Temple's bound for an excited level of H₇⁶⁺ as a hexagonal pyramid

Nuclei 1–6 (charge 1) are at height z = 0, 3 from the z axis, at azimuths 0°, 60°, …, 300°; nucleus 7 (charge 1) is at (0,0,3). They are held fixed. An electron in ℝ³, at distances r₁, …, r₇ from them, has H = −½Δ − 1/r₁ − … − 1/r₇ in atomic units. We enclose the lowest level E that transforms like cos 3φ (φ is the azimuth) under C₆v, about the centroid, from a trial function's mean ⟨H⟩ and variance σ².

Bounds are rounded outwards (lower ones down, upper ones up), and gaps come from the printed numbers. Each basis's ⟨H⟩ and Eckart's numerator are rounded up, and ρ and Eckart's denominator down.

The point group C₆v makes the sites within {1–6} equivalent. The distances, which the sums use unrounded, are
site | to 1 | to 2 | to 3 | to 4 | to 5 | to 6 | to 7 | others' charge/distance, summed
1 | 0 | 3 | 5.20 | 6 | 5.20 | 3 | 4.24 | 1.45
7 | 4.24 | 4.24 | 4.24 | 4.24 | 4.24 | 4.24 | 0 | 1.41

All trial functions below have E's symmetry. If ρ is at most the next level of that symmetry, then ⟨(H−E)(H−ρ)⟩ ≥ 0, so E ≥ ⟨H⟩ − σ²/(ρ − ⟨H⟩) once ⟨H⟩ < ρ. Birman–Schwinger with N Sturmian shells on each of the 7 sites and a bounded tail certifies these floors under the first three such levels:
N | lowest | second | third | time
2 | −4.50 | −3.12 | −3.12 | 20 ms
4 | −2.44 | −1.46 | −1.43 | 10 ms
6 | −1.88 | −1.07 | −1.01 | 20 ms
8 | −1.74 | −0.966 | −0.925 | 50 ms
12 | −1.69 | −0.940 | −0.907 | 0.2 s
18 | −1.671 | −0.9361 | −0.9031 | 3.3 s
So take ρ = −0.937.

As a first trial function u, add up
6e^(−0.2rᵢ²) + 10e^(−rᵢ²) + 4e^(−6rᵢ²) for i = 1,3,5, and its negative for i = 2,4,6.
With T = −½Δ and V = T − H, normalized u has ⟨T⟩ = 1.046, ⟨V⟩ = 2.692, ‖Tu‖² = 2.192, 2⟨Tu,Vu⟩ = 7.891 and ⟨V²⟩ = 8.767. So ⟨H⟩ is in [−1.647, −1.646] and σ² = ‖Hu‖² − ⟨H⟩² ≈ 2.192 − 7.891 + 8.767 − 2.711, from unrounded integrals, is at most 0.358, which gives E ≥ −1.647 − 0.358/0.709 ≥ −2.16.

Now give each site Gaussians with exponents 0.02×2.5ʲ, j = 0–32 for s, 0–16 for p, 0–7 for d and 2–5 for f, and keep their combinations of that symmetry; the interval integrals take 11 s. Temple uses the Ritz vector, and Lehmann's bound is Temple's maximized over the basis, which grows in j or in angular momentum, whichever gives the smaller σ². The split is the percentage of σ² within 0.08 of a site, from 0.08 to 0.8, and beyond 0.8 (uncertified).
basis | size | ⟨H⟩ | σ² ≤ | split | Temple | Lehmann | its gap/(−E)
s, j≤4 | 5 | −1.622 | 0.544 | 38/53/9 | −2.42 | −1.90 | 17%
s, j≤7 | 8 | −1.659 | 0.265 | 85/13/2 | −2.03 | −1.83 | 10%
s, j≤11 | 12 | −1.6601 | 0.0540 | 89/2/9 | −1.735 | −1.715 | 3.3%
s, j≤16 | 17 | −1.6601 | 0.0108 | 46/6/48 | −1.676 | −1.673 | 0.77%
sp, j≤16 | 51 | −1.66442 | 0.00534 | 93/1/6 | −1.6718 | −1.6711 | 0.40%
sp, j≤21 | 56 | −1.66442 | 0.000868 | 58/5/37 | −1.6657 | −1.6656 | 0.071%
sp, j≤26 | 61 | −1.664422 | 0.000426 | 15/10/75 | −1.66501 | −1.66492 | 0.030%
spd, j≤26 | 85 | −1.664561 | 9.53×10⁻⁵ | 56/6/38 | −1.66470 | −1.66468 | 0.0071%
spd, j≤32 | 91 | −1.6645615 | 4.72×10⁻⁵ | 11/12/77 | −1.664627 | −1.664614 | 0.0032%
spdf, j≤32 | 111 | −1.6645711 | 1.19×10⁻⁵ | 32/14/54 | −1.664588 | −1.664585 | 0.00084%
In the last row Temple's bound is 1.19×10⁻⁵/0.728 ≈ 1.6×10⁻⁵ under ⟨H⟩, and beats the Sturmian floor −1.671.

Raising the top exponent from 46566 to 4.5×10⁶ divides σ² by 6.2 and lifts Temple's bound by 0.0061, while the unrounded ⟨H⟩ moves by 4×10⁻⁹. In the row s, j≤4, Lehmann's vector cuts Temple's error, measured from −1.6645711, 3.2-fold although only 33% of it is the wanted state; 23% is the last row's second Ritz state, at −0.935.

Leaving out some of the 111 functions moves the two unrounded bounds as follows:
left out | ⟨H⟩ rises by | Lehmann falls by
j>11 | 3.8×10⁻⁶ | 0.019
exponents up to 0.05 | 2.8×10⁻⁷ | 2.9×10⁻⁷
p | 0.00046 | 0.00081
d | 5.9×10⁻⁵ | 0.00018
f | 9.6×10⁻⁶ | 2.9×10⁻⁵
those on {1–6} | 0.73 | no bound is left
those on {7} | 1.3×10⁻⁶ | 3.6×10⁻⁶

The second level's floor from N = 2, −3.12, is under E itself and can't serve as ρ. With ρ = −1.46 from N = 4, Temple's last gap would be 5.8×10⁻⁵ in place of 1.6×10⁻⁵. Lehmann's method with two levels under ρ = −0.904 gives E ≥ −1.664587, no gain. Its floor for the second level of this symmetry is no better than the Sturmian one, which, with the second Ritz value, puts that level in [−0.9361, −0.9348], which is [0.7284, 0.7298] above E. By Eckart's inequality, at most (⟨H⟩ − E)/(ρ − E) ≤ 1.4×10⁻⁵/0.727 ≤ 2.0×10⁻⁵ of the last Ritz vector's squared norm lies outside the true state. Altogether −1.664585 ≤ E ≤ −1.6645711.